Ranking eight arrangements of BH₃⁶⁺ at R = 1.25 bohr

Two electrons (three for doublets and quartets) move in the continuum around fixed charges Z = 5, 1, 1 and 1. In atomic units Ĥ is the sum of h = −∇²/2 − ΣZ/r for each electron and the Coulomb energies among the electrons and among the centres. With R = 1.25, the shapes are:
(a) B, H(2) and H(3) form an equilateral triangle, at a distance R from H(1) at its centre (C2v, in the yz plane)
(b) H(1), H(2) and H(3) form an equilateral triangle, at a distance R from B at its centre (D3h)
(c) B, H(1), H(2) and H(3) go round a square of side R (C2v, in the yz plane)
(d) B, H(1), H(2) and H(3) form a regular tetrahedron of edge R (C3v)
(e) H(1), B, H(2) and H(3) go round a rhombus of side R, whose angle at H(1) is 60° (C2v, in the yz plane)
(f) B, H(1), H(2) and H(3) go round a rhombus of side R, whose angle at B is 60° (C2v, in the yz plane)
(g) H(1), B, H(2) and H(3) go round a rhombus of side R, whose angle at H(1) is 75° (C2v, in the yz plane)
(h) B, H(1), H(2) and H(3) go round a rhombus of side R, whose angle at B is 75° (C2v, in the yz plane)
How are their lowest singlets, triplets, doublets and quartets ordered?

Bounds are rounded outwards (lower ones down, upper ones up). Widths come from the printed bounds.

Each shape's own Coulomb energy, and certified bounds on its lowest one-electron levels, are:

shape | centres' energy | lower bounds on the levels of h
(a) | 2·1/1.25 + 5/1.25 + 1/2.165 + 2·5/2.165 ≈ 10.681 | 1a₁ −14.235, 2a₁ −5.721, 1b₂ −4.807
(b) | 3·5/1.25 + 3·1/2.165 ≈ 13.386 | 1a₁′ −14.904, 1e′ −5.616, 2a₁′ −5.450
(c) | 2·1/1.25 + 2·5/1.25 + 1/1.768 + 5/1.768 ≈ 12.994 | 1a₁ −14.676, 2a₁ −6.082, 1b₂ −5.483
(d) | 3·1/1.25 + 3·5/1.25 = 14.4 | 1a₁ −14.912, 2a₁ −6.489, 1e −5.504
(e) | 2·1/1.25 + 3·5/1.25 + 1/2.165 ≈ 14.062 | 1a₁ −14.908, 2a₁ −6.230, 1b₂ −5.741
(f) | 3·1/1.25 + 2·5/1.25 + 5/2.165 ≈ 12.709 | 1a₁ −14.573, 2a₁ −6.165, 1b₂ −5.255
(g) | 2·1/1.25 + 2·5/1.25 + 5/1.5219 + 1/1.9834 ≈ 13.390 | 1a₁ −14.769, 2a₁ −6.121, 1b₂ −5.605
(h) | 2·1/1.25 + 2·5/1.25 + 1/1.522 + 5/1.983 ≈ 12.778 | 1a₁ −14.617, 2a₁ −6.100, 1b₂ −5.366

The electrons' repulsion is positive, so filling those levels gives a lower bound, called bare. Bazley's bound restores part of the repulsion, by the Cauchy–Schwarz inequality 1/r₁₂ ≥ (Q r₁₂ Q)⁻¹ on a set Q of orbital pairs. Correlated Gaussians give the upper bound. If that lies below Bazley's bound ρ on the next level of the same symmetry (or a later one, if several are treated together), their residual, weighted by the inverse kinetic energy, gives a third lower bound (Temple and Lehmann). The lowest singlet has no node and so is totally symmetric, while for other spins the lower bounds are taken over every symmetry and Gaussians are tried in the likeliest. The leading configurations' weights are uncertified. Energies below include the centres' own, unrounded. Each enclosure's width is divided by the difference between the table's highest and lowest upper bounds, and braces group chains of overlapping enclosures.

singlet | lowest found | bare | Bazley | best enclosure | width
(a) | ¹A₁ (1a₁)² 98% | −17.790 | −15.111 | [−14.8090555, −14.8090448] | 0.00045%
(b) | ¹A₁′ (1a₁′)² 99% | −16.423 | −13.715 | [−13.44662818, −13.44662019] | 0.00034%
(c) | ¹A₁ (1a₁)² 98% | −16.358 | −13.676 | [−13.3841222, −13.3841041] | 0.00077%
(d) | ¹A₁ (1a₁)² 98% | −15.424 | −12.742 | [−12.4568955, −12.4568776] | 0.00076%
(e) | ¹A₁ (1a₁)² 98% | −15.755 | −13.070 | [−12.7865183, −12.7864943] | 0.0010%
(f) | ¹A₁ (1a₁)² 98% | −16.437 | −13.755 | [−13.4643226, −13.4643077] | 0.00063%
(g) | ¹A₁ (1a₁)² 98% | −16.149 | −13.465 | [−13.1711223, −13.1710991] | 0.00099%
(h) | ¹A₁ (1a₁)² 98% | −16.456 | −13.771 | [−13.4785331, −13.4785161] | 0.00072%

So (a) < (h) < (f) < (b) < (c) < (g) < (e) < (d), with (a) the lowest of these by at least 1.3305117. Of 28 comparisons with the upper bounds, the bare bounds settle 0, Bazley's 19 and the best 28. Without the centres' energy the order is (d) < (e) < (b) < (g) < (c) < (h) < (f) < (a).

triplet | lowest found | bare | Bazley | best enclosure | width
(a) | ³A₁ 1a₁ 2a₁ 97% | −9.276 | −8.370 | [−8.351034, −8.350753] | 0.012%
(b) | ³E′ 1a₁′ 1e′ 98% | −7.135 | −6.050 | [−6.032198, −6.031689] | 0.022%
(c) | ³A₁ 1a₁ 2a₁ 98% | −7.764 | −6.808 | [−6.789258, −6.788971] | 0.012%
(d) | ³A₁ 1a₁ 2a₁ 98% | −7.001 | −6.004 | [−5.987507, −5.986836] | 0.028%
(e) | ³A₁ 1a₁ 2a₁ 98% | −7.077 | −6.076 | [−6.057855, −6.057432] | 0.018%
(f) | ³A₁ 1a₁ 2a₁ 98% | −8.029 | −7.083 | [−7.067739, −7.067483] | 0.011%
(g) | ³A₁ 1a₁ 2a₁ 98% | −7.501 | −6.533 | [−6.511426, −6.511101] | 0.014%
(h) | ³A₁ 1a₁ 2a₁ 98% | −7.939 | −6.989 | [−6.968526, −6.968216] | 0.013%

So (a) < (f) < (h) < (c) < (g) < (e) < (b) < (d), with (a) the lowest of these by at least 1.283014. Of 28 comparisons with the upper bounds, the bare bounds settle 8, Bazley's 28 and the best 28. Without the centres' energy the order is (d) < (e) < (g) < (c) < (f) < (h) < (b) < (a).

doublet | lowest found | bare | Bazley | best enclosure | width
(a) | ²A₁ | −23.511 | −19.087 | [−18.8239, −18.7630] | 3.4%
(b) | ²A₁′ | −22.039 | −17.275 | [−17.232, −16.9733] | 14%
(c) | ²A₁ | −22.440 | −17.892 | [−17.6332, −17.5690] | 3.6%
(h) | ²A₁ | −22.556 | −18.020 | [−17.7537, −17.6982] | 3.1%

No doublet was sought for (d), (e), (f) or (g). For the others (a) < (h) < (c) < (b), with (a) the lowest of these by at least 1.0093. Of 6 comparisons with the upper bounds, the bare bounds settle 0, Bazley's 5 and the best 6. Without the centres' energy the order is {(c), (b), (h)} < (a). Within braces, (c) lies below (h).

quartet | lowest found | bare | Bazley | best enclosure | width
(a) | ⁴B₂ | −14.083 | −11.523 | [−11.523, −11.475] | 3.1%
(b) | ⁴E′ | −12.751 | −9.951 | [−9.951, −9.919] | 2.1%
(c) | ⁴B₂ | −13.247 | −10.582 | [−10.582, −10.533] | 3.1%
(h) | ⁴B₂ | −13.305 | −10.642 | [−10.642, −10.592] | 3.2%

No quartet was sought for (d), (e), (f) or (g). For the others (a) < (h) < (c) < (b), with (a) the lowest of these by at least 0.833. Of 6 comparisons with the upper bounds, the bare bounds settle 0, Bazley's 6 and the best 6. Without the centres' energy the order is (c) < (h) < (b) < (a).